Mean inverse distances in the exact ground state of masses 4/3, 1 and ∞ and charges −1, −1 and 10

In the 3D continuum (ħ = 1), three particles with masses 4/3, 1 and ∞ and charges −1, −1 and 10 have
H = 3p₁²/8 + p₂²/2 + 1/r₁₂ − 10/r₁₃ − 10/r₂₃.
E is the bottom of the spectrum, with particle 3 fixed. Bound ⟨1/r₁₂⟩ and ⟨1/r₂₃⟩ in the ground state.

Final and intermediate bounds are rounded outwards (lower ones down, upper ones up), with their coefficients rounded in the safe direction and ⟨r₁₂⟩ up. Percentages come from the printed numbers.

1. A trial state. Any state's mean energy bounds E from above. Put r₁₂ = x + y, r₁₃ = x + z, r₂₃ = y + z, with volume r₁₂r₁₃r₂₃ dx dy dz. For the weight exp(−αx − βy − γz), let Π = αβγ. In units of 1/Π³, the overlap (the integral of 1) is 2(α + β + γ)(αβ + αγ + βγ) − 4Π, and the integral of 1/r₁₂ is 2α²β² + (α + β + γ)Π. By parts, ψ = e^(−F) has ⟨p²⟩ = ⟨∇²F⟩/2. Take ψ = exp(−2r₁₃ − 3r₂₃/2).
ψ² has (α, β, γ) = (4, 3, 7), Π = 84 and overlap 2·14·61 − 4·84 = 1372. 1/r₁₂ gives 2·12² + 1176 = 1464, 1/r₁₃ gives 2·28² + 1176 = 2744 and 1/r₂₃ gives 2·21² + 1176 = 2058.
Then p₁² gives 2·2744 = 5488 and p₂² gives (3/2)·2058 = 3087. The kinetic energy is (3/8)·5488 + (1/2)·3087 = 7203/2 and the net attraction is −1464 + 10·2744 + 10·2058 = 46556.
Multiplying the exponents by λ gives ⟨H⟩ ≤ 2.625λ² − 33.93294λ. At λ ≈ 6.463, E ≤ −33.93294²/(4·2.625) ≤ −109.661. That's below the threshold −200/3, so a ground state exists.

2. Bazley's bound. Without 1/r₁₂ the ground state is exp(−40r₁₃/3 − 10r₂₃), at −200/3 − 50 = −350/3, and the next level is 75/2 higher. The bare ground state has ⟨r₁₂⟩ = 3/(80/3) + 3/20 − (3·(40/3)² + 7·(40/3)·10 + 3·10²)/(2·(70/3)³) ≤ 0.1930, so by Cauchy–Schwarz 1/r₁₂ is at least 1/0.1930 times its projector. That lifts this one state and leaves the next level where it is.
E ≥ −350/3 + min(1/0.1930, 75/2) = −64550/579 ≥ −111.486.

3. Varying the repulsion. The ground state is a trial state for H + s/r₁₂, so a lower bound L on that gives s⟨1/r₁₂⟩ ≥ L + 109.661.
s = −1: L = −350/3 ≥ −116.667, so ⟨1/r₁₂⟩ ≤ 7.01.
s = −0.5: L = −350/3 + min((1/2)/0.1930, 75/2) ≥ −114.076, so ⟨1/r₁₂⟩ ≤ 8.83.
s = 3.1: L = −350/3 + min(4.1/0.1930, 75/2) ≥ −95.424, so ⟨1/r₁₂⟩ ≥ 4.59.
s = 6.2: L = −350/3 + min(7.2/0.1930, 75/2) ≥ −79.361, so ⟨1/r₁₂⟩ ≥ 4.88.
s = 10: L = −350/3 + min(11/0.1930, 75/2) ≥ −79.167, so ⟨1/r₁₂⟩ ≥ 3.04.

4. Varying particle 2's attraction. The same works for H + s/r₂₃. For 1s exponents a and b, ⟨r₁₂⟩ = 3/(2a) + 3/(2b) − (3a² + 7ab + 3b²)/(2(a + b)³).
s = −4: the exponent becomes 14 and ⟨r₁₂⟩ ≤ 0.1602; L = −200/3 − 14²/2 + min(1/0.1602, 50) ≥ −158.425, so ⟨1/r₂₃⟩ ≤ 12.2.
s = −2: the exponent becomes 12 and ⟨r₁₂⟩ ≤ 0.1734; L = −200/3 − 12²/2 + min(1/0.1734, 50) ≥ −132.900, so ⟨1/r₂₃⟩ ≤ 11.7.
s = 2: the exponent becomes 8 and ⟨r₁₂⟩ ≤ 0.2242; L = −200/3 − 8²/2 + min(1/0.2242, 24) ≥ −94.207, so ⟨1/r₂₃⟩ ≥ 7.72.
s = 4: the exponent becomes 6 and ⟨r₁₂⟩ ≤ 0.2794; L = −200/3 − 6²/2 + min(1/0.2794, 13.5) ≥ −81.088, so ⟨1/r₂₃⟩ ≥ 7.14.

5. The virial theorem. The kinetic energy is T = −E ≥ 109.661, and dilating the bare bound −350/3 limits the attraction to 2√((350/3)T). The repulsion is the attraction less 2T, and that limit falls for T > 175/6, so ⟨1/r₁₂⟩ ≤ 2(√((350/3)·109.661) − 109.661) ≤ 6.90.

Result: 4.88 ≤ ⟨1/r₁₂⟩ ≤ 6.90 and 7.72 ≤ ⟨1/r₂₃⟩ ≤ 11.7. The trial state has 6.90 and 9.69, and the widths are 29.3% and 41.1% of those, against 1.7% for the energy. A large basis gives 6.74 and 9.57 (uncertified).

Second case. Three particles with masses 4/3, 1 and ∞ and charges −3/4, −1 and 10 have
H = 3p₁²/8 + p₂²/2 + 3/(4r₁₂) − 15/(2r₁₃) − 10/r₂₃.

1. A trial state. Take ψ = exp(−r₁₃/2 − r₂₃/2).
ψ² has (α, β, γ) = (1, 1, 2), Π = 2 and overlap 2·4·5 − 4·2 = 32. 1/r₁₂ gives 2·1² + 8 = 10, 1/r₁₃ gives 2·2² + 8 = 16 and 1/r₂₃ gives 2·2² + 8 = 16.
Then p₁² gives (1/2)·16 = 8 and p₂² gives (1/2)·16 = 8. The kinetic energy is (3/8)·8 + (1/2)·8 = 7 and the net attraction is −(3/4)·10 + (15/2)·16 + 10·16 = 545/2.
Multiplying the exponents by λ gives ⟨H⟩ ≤ 0.21875λ² − 8.51562λ. At λ ≈ 19.46, E ≤ −8.51562²/(4·0.21875) ≤ −82.875. That's below the threshold −50, so a ground state exists.

2. Bazley's bound. Without 3/(4r₁₂) the ground state is exp(−10r₁₃ − 10r₂₃), at −75/2 − 50 = −175/2, and the next level is 225/8 higher. The bare ground state has ⟨r₁₂⟩ = 35/(16·10) = 7/32, so by Cauchy–Schwarz 3/(4r₁₂) is at least (3/4)/(7/32) times its projector.
E ≥ −175/2 + min((3/4)/(7/32), 225/8) = −1177/14 ≥ −84.072.

3. Varying the repulsion. The ground state is a trial state for H + s/r₁₂, so a lower bound L on that gives s⟨1/r₁₂⟩ ≥ L + 82.875.
s = −0.75: L = −175/2 = −87.5, so ⟨1/r₁₂⟩ ≤ 6.17.
s = −0.375: L = −175/2 + min((3/8)/0.2188, 225/8) ≥ −85.787, so ⟨1/r₁₂⟩ ≤ 7.77.
s = 2.65: L = −175/2 + min(3.4/0.2188, 225/8) ≥ −71.961, so ⟨1/r₁₂⟩ ≥ 4.11.
s = 5.35: L = −175/2 + min(6.1/0.2188, 225/8) ≥ −59.621, so ⟨1/r₁₂⟩ ≥ 4.34.
s = 8.35: L = −175/2 + min(9.1/0.2188, 225/8) = −59.375, so ⟨1/r₁₂⟩ ≥ 2.81.

4. Varying particle 2's attraction. The same works for H + s/r₂₃.
s = −3: the exponent becomes 13 and ⟨r₁₂⟩ ≤ 0.1949; L = −75/2 − 13²/2 + min((3/4)/0.1949, 28.125) ≥ −118.152, so ⟨1/r₂₃⟩ ≤ 11.8.
s = −2: the exponent becomes 12 and ⟨r₁₂⟩ ≤ 0.2012; L = −75/2 − 12²/2 + min((3/4)/0.2012, 28.125) ≥ −105.773, so ⟨1/r₂₃⟩ ≤ 11.5.
s = 2: the exponent becomes 8 and ⟨r₁₂⟩ ≤ 0.2474; L = −75/2 − 8²/2 + min((3/4)/0.2474, 24) ≥ −66.469, so ⟨1/r₂₃⟩ ≥ 8.20.
s = 3: the exponent becomes 7 and ⟨r₁₂⟩ ≤ 0.2690; L = −75/2 − 7²/2 + min((3/4)/0.2690, 18.375) ≥ −59.212, so ⟨1/r₂₃⟩ ≥ 7.88.

5. The virial theorem. The kinetic energy is T = −E ≥ 82.875, and dilating the bare bound −175/2 limits the attraction to 2√((175/2)T). The repulsion is the attraction less 2T, and that limit falls for T > 175/8, so ⟨1/r₁₂⟩ ≤ 2(√((175/2)·82.875) − 82.875)/(3/4) ≤ 6.09.

Result: 4.34 ≤ ⟨1/r₁₂⟩ ≤ 6.09 and 8.20 ≤ ⟨1/r₂₃⟩ ≤ 11.5. The trial state has 6.08 and 9.73, and the widths are 28.8% and 33.9% of those, against 1.4% for the energy. A large basis gives 5.98 and 9.77 (uncertified).